A band-filling lower bound for the attractive Hubbard model on the hyperhoneycomb lattice at n = 1/2

Spin-½ electrons move on an infinite three-dimensional lattice with sites A, B, C and D in each cell. Each cell's bonds, with the far end's cell offset in brackets, are of two types:
  α (zigzag chains): A–B, C–D, B–A(1,0,0), D–C(0,1,0), with t = 1
  β (between chains): B–C, D–A(0,0,1), with t = 0.5
Each site has three bonds.

  H = −Σ_bonds t T_ij + Σ_sites U d_i,

with T_ij = Σ_σ (c†_iσ c_jσ + h.c.), n_i = n_i↑ + n_i↓ and d_i = n_i↑ n_i↓. Here U = −4. There are n = 1/2 electrons per site, or 2 per cell, and e is the ground-state energy per site. How well does Pauli's principle for the Hubbard operators bound e?

Bounds are rounded outwards (lower ones down, upper ones up). Gaps and percentages come from the printed numbers.

All sites are equivalent, so a ground state averaged over lattice symmetries and spin rotations has ⟨n_iσ⟩ = 1/4. Split c_σ into ξ_σ = c_σ(1 − n_−σ) and η_σ = c_σ n_−σ. Their mean anticommutators are 3/4 and 1/4, with no cross term. On a site Σ_σ η†η = 2d and ξ†η = 0, so for any μ and λ, H − μN is a quadratic form in (ξ, η). Each level ε of the hopping matrix gives it the block [[ε − μ, ε − λ], [ε − λ, ε − μ − 2]]. Since 0 ≤ A†A ≤ {A, A†} for any sum A of these operators, the matching block of occupations lies between 0 and diag(3/4, 1/4). Its least energy f is the sum of the negative eigenvalues of that diagonal matrix times the form's block. They solve E² − τE + D = 0, with τ the product's trace and D its determinant. With both spins,
  e ≥ 0.5μ + 2 avg f(ε),
where avg is the mean over the levels.

At wave vector k the levels solve ε⁴ − (4.5 + 2 cos k₁ + 2 cos k₂)ε² + 4.0625 + 4 cos k₁ + 4 cos k₂ − 0.5 cos k₃ + 2 cos(k₁ + k₂) − 0.5 cos(k₁ − k₃) + 2 cos(k₁ − k₂) − 0.5 cos(k₂ − k₃) − 0.5 cos(k₁ + k₂ − k₃) = 0. Let w sum the products of t over the walks of j steps from A to each site. By j:
    1: 1 on B(−1,0,0), B; 0.5 on D(0,0,−1). Σw² = 2.25.
    2: 2.25 on A; 1 on A(−1,0,0), A(1,0,0); 0.5 on C(−1,0,0), C(0,0,−1), C, C(0,1,−1). Σw² = 8.0625.
    3: 3.5 on B(−1,0,0), B; 2.125 on D(0,0,−1); 1 on B(−2,0,0), B(1,0,0); 0.5 on D(−1,−1,0), D(−1,0,−1), D(−1,0,0), D(0,−1,−1), D(0,−1,0), D, D(0,1,−1), D(1,0,−1); 0.25 on B(0,0,−1), B(0,1,−1). Σw² = 33.140625.
    4: 8.0625 on A; 4.75 on A(−1,0,0), A(1,0,0); 2.75 on 4 sites; 1 on A(−2,0,0), A(2,0,0); 0.5 on 12 sites; 0.25 on 10 sites. Σw² = 37377/256.
    5: 14.1875 on B(−1,0,0), B; 9.53125 on D(0,0,−1); 6 on B(−2,0,0), B(1,0,0); 3.375 on 8 sites; 1.875 on B(0,0,−1), B(0,1,−1); 1 on B(−3,0,0), B(2,0,0); 0.5 on 26 sites; 0.25 on 6 sites; 0.125 on 4 sites. Σw² ≈ 672.51.
The moment M_j = avg ε^j is (−1)^j w at the start, and M_2j = Σw². So M_2 = 2.25, M_4 = 8.0625, M_6 = 33.140625 and M_8 = 37377/256, and odd ones vanish. Numbers marked ≈ are rounded from exact fractions, which the later steps use.

A site's |t| add up to 2.5, so x = ε/2.5 lies in [−1, 1], and any polynomial p(x) ≤ f there gives a bound. It suffices that p ≤ 0, p ≤ τ and p² − τp + D ≥ 0, which exact root isolation confirms. The mean of x^j is M_j/2.5^j, shown rounded where it is long.
  μ = −2.1, λ = −0.8: τ = ε + 1.6, D = 0.1125ε − 0.080625, p = −0.65x² + 0.467x − 0.085, and −1.05 + 2(−0.085 − 0.65 × 0.36) gives e ≥ −1.6880.
  μ = −2.1, λ = −1: τ = ε + 1.6, D = 0.0375ε − 0.148125, p = −0.225x⁴ + 0.408x³ − 0.293x² + 0.172x − 0.088, and −1.05 + 2(−0.088 − 0.293 × 0.36 − 0.225 × 0.2064) gives e ≥ −1.5299.
  μ = −2.1, λ = −0.9: τ = ε + 1.6, D = 0.075ε − 0.1125, p = 0.255x⁶ − 0.118x⁵ − 0.509x⁴ + 0.508x³ − 0.258x² + 0.191x − 0.07, and −1.05 + 2(−0.07 − 0.258 × 0.36 − 0.509 × 0.2064 + 0.255 × 0.13574) gives e ≥ −1.5167.
For the last, with each entry rounded from its exact value:
ε | τ | D | roots | f | p
−2.5 | −0.900 | −0.300 | −1.159, 0.259 | −1.159 | −1.163
−1.875 | −0.275 | −0.253 | −0.659, 0.384 | −0.659 | −0.660
−1.25 | 0.350 | −0.206 | −0.312, 0.662 | −0.312 | −0.318
−0.625 | 0.975 | −0.159 | −0.143, 1.118 | −0.143 | −0.144
0 | 1.600 | −0.113 | −0.067, 1.667 | −0.067 | −0.070
0.625 | 2.225 | −0.066 | −0.029, 2.254 | −0.029 | −0.032
1.25 | 2.850 | −0.019 | −0.007, 2.857 | −0.007 | −0.007
1.875 | 3.475 | 0.028 | 0.008, 3.467 | 0 | −0.001
2.5 | 4.100 | 0.075 | 0.018, 4.082 | 0 | −0.001

Upper bounds come from trial states. Uncorrelated sites, filled at random so as to minimize just the on-site terms, have energy −1. A BCS state (on-site pair amplitudes up to 0.34) gives e ≤ −1.3776. Separate rods holding 7/9 of the bonds, in matrix-product states of bond dimension 120, give e ≤ −1.3737. A gap is the distance from a lower bound to −1.3776, relative to the energy −1 + 1.3776 = 0.3776 gained over the uncorrelated sites.

Higher degrees use longer walks:
highest degree allowed | μ | λ | lower bound | gap | seconds
2 | −2.1 | −0.8 | −1.6880 | 82% | 0.2
4 | −2.1 | −1 | −1.5299 | 40% | 0.1
6 | −2.1 | −0.9 | −1.5167 | 37% | 0.2
8 | −2.1 | −0.9 | −1.5136 | 36% | 0.2
12 | −2.08 | −0.89 | −1.5117 | 36% | 0.2
16 | −2.08 | −0.9 | −1.5116 | 35% | 0.3
24 | −2.08 | −0.89 | −1.5115 | 35% | 0.5

Bounding the two parts of H separately gives −0.9657 for the free band (at degree 24) and −1 for the on-site term, or −1.9657 together, a gap of 156%. The table's last row closes 77% of that. With λ = μ, so that no multiple of ξ†η = 0 is added to H − μ Σ c†c, degree 24 gives −1.8205 in place of −1.5115.

Anderson's bound instead spreads one cell of H − μN over equivalent terms of an operator h on the sites B001 C100 D100 A101 B101 C110, numbered from 1, and takes its lowest level over all particle numbers. Sites are named by position, so B100 is site B of cell (1,0,0). The best weights, at μ = −2.96, round to
  h = −4(T_14 + T_23 + T_36 + T_45)/4 − T_34 − 3.4(d_1 + d_2 + d_5 + d_6)/4 − 12.6(d_3 + d_4)/2 + 3.35(n_1 + n_2 + n_5 + n_6)/4 + 8.49(n_3 + n_4)/2.
With 0, 1, 2, … electrons the lowest levels are about 0.00, 0.18, −0.325, −0.08, −0.323, 0.28, 0.37, 0.98, 1.08, 3.06, 3.90, 6.71, 7.68. The proved minimum gives e ≥ [−0.3249 − 2.96 × 2]/4 ≥ −1.5613. A separate certificate, not shown, has less rounded coefficients, and its own minimum over all particle numbers gives −1.5610.
Below, U varies, and new upper bounds are from mean-field states.
U | separate parts | degree 24 | cluster | upper bound
−1 | −1.2157 | −1.0559 | −1.2030 | −1.0220
−2 | −1.4657 | −1.1852 | −1.2994 | −1.0998
−4 | −1.9657 | −1.5115 | −1.5610 | −1.3776
−8 | −2.9657 | −2.3135 | −2.3086 | −2.2044
−16 | −4.9657 | −4.1601 | −4.1489 | −4.1043
The cluster beats the degree-24 bound at U = −8 and −16.

Result: −1.5115 ≤ e ≤ −1.3776, a gap of 35%. The lower bound comes from band filling at degree 24, by a separate certificate that is not shown.